Bose–Bose mixture on the diamond chain at filling 1 + 1

Each site of the infinite diamond chain (each hub A is linked to the next through two B sites, which share a rung) holds any number of bosons a and b, with n = n_a + n_b. An A site (1/3 of all) has 4 side bonds, and a B site has 2 side bonds and 1 rung bond.
H = −Σ_side K_ij − ½ Σ_rung K_ij + Σ u_i, with K_ij = a_i†a_j + ½b_i†b_j + h.c. and u = 10n_a(n_a − 1) + 10n_b(n_b − 1) − 5n_a n_b.
Bound e, the lowest energy per site at mean density ⟨n_a⟩ = 1 and ⟨n_b⟩ = 1.

Bounds and percentage ranges are rounded outwards (lower ends down, upper ends up). Gaps and other percentages come from the printed numbers.

Anderson's bound writes H as a sum of overlapping cluster Hamiltonians h, each at least its lowest level. A chemical potential handles the density: replacing u by v = u − 5n shifts e by −10. Each h conserves N = Σ n, so small N can be diagonalized (levels at or near the minimum are rounded down, to certified floors). For the tail of large N, h is bounded by a sum of one-site floors, since K_ij ≤ κ_i + κ_j with κ = n_a + ½n_b, and minimizing over the composition gives u ≥ (15/4)n² − 10n. Of the coefficients of n_a and n_b, the lower is used for n.
A side bond, from A to B, has h = −K₁₂ + ¼v₁ + 0.4v₂. For N = 0…7 the lowest levels, with their (N_a, N_b), are 0, −2.693 (1, 0), −6.435 (1, 1), −7.985 (2, 1), −10.4678 (2, 2), −9.002 (3, 2), −7.803 (3, 3), −4.586 (4, 3). For whole n the floor is 0.9375n² − 4.75n ≥ 3n − 16 on A and 1.5n² − 7n ≥ 3n − 16.5 on B, so h ≥ 3N − 32.5, which is at least −8.5 from N = 8 on.
A rung bond has h = −½K₁₂ + 0.2(v₁ + v₂). For N = 0…6 the lowest levels, with their (N_a, N_b), are 0, −1.5 (1, 0), −3.401 (1, 1), −4.565 (1, 2), −6.2981 (2, 2), −5.147 (3, 2), −4.192 (3, 3). For whole n the floor is 0.75n² − 3.5n ≥ 2n − 10 on each end, so h ≥ 2N − 20, which is at least −6 from N = 7 on.
So e ≥ 10 + 4/3 × (−10.4678) + 1/3 × (−6.2981) ≥ −6.057.

Trial states bound e from above. The best Gutzwiller product of one-site states that was found has n = 2 on A, and n = 2 on B. On-site energy −5 and hopping 0 give, allowing 0.001 for rounding errors, e ≤ −4.999. Products of clusters of 2 sites, holding 1/4 of the side bonds and 1/2 of the rung bonds, give −5.093. A pair gas starts from n = 2 everywhere, with energy −5. Exciting a bond to the normalized first-order correction to its two sites costs Δ = 20, with matrix element τ = √5 and ½√5 on side and rung bonds. Let ψ be the square root of a distribution that excites disjoint bonds with weight y² each, y = 0.11 and 0.053. As ψ ≥ 0 and no off-diagonal element of H is positive, other hops can be dropped, and a bond that is excited with probability w adds at most w(Δ − 2τ/y). The monomer–dimer recursion gives w ≥ 0.01138 and 0.002674. With 4/3 and 1/3 bonds per site that adds at most −0.333, so e ≤ −5.333. Matrix-product states of bond dimension 2, 4 and 8 give −5.155, −5.328 and −5.386.

In the table, a cluster's bonds first have equal weights within a class, each with its share of its ends. Then each u, n_a, n_b and bond gets its own weight. The chemical potential is optimized for every entry. Sectors up to the listed N (lower for a row's smaller clusters) are certified one by one, on symmetric states, which hold the lowest level by Perron–Frobenius. Gaps from the reweighted bounds to −5.386 are relative to T = 0.810, the size of the hopping energy in the matrix-product state.
clusters | sites | N ≤ | states in the largest sector | e ≥ (equal) | e ≥ (reweighted) | gap | seconds
bonds | 2, 2 | 18 | 100 | −6.057 | −6.054 | 82% | 3
pairs of adjacent bonds of one class + rung bonds | 3, 3, 2 | 13 | 512 | −5.783 | −5.703 | 39% | 6
triangles | 3 | 13 | 512 | −5.733 | −5.733 | 43% | 2
two triangles on one bond | 4 | 16 | 7125 | −5.534 | −5.534 | 18% | 11

At the optimum the 4-site cluster has N = 8. Thus −5.534 ≤ e ≤ −5.386, and the Gutzwiller bound is too high by 47% to 67% of T.

With the hopping scaled by s, using reweighted pairs of adjacent bonds of one class + rung bonds:
s | e ≥ | Gutzwiller e ≤
1/4 | −5.041 | −4.999
1/2 | −5.167 | −4.999
3/4 | −5.388 | −4.999
5/4 | −6.112 | −5.037
3/2 | −6.607 | −5.246
2 | −7.817 | −5.987
As e is concave in s, the true hopping energy at s = 1 is at least (−7.817 + 5.386)/1 = −2.431 and at most (−5.386 + 5.041)/0.75 = −0.46.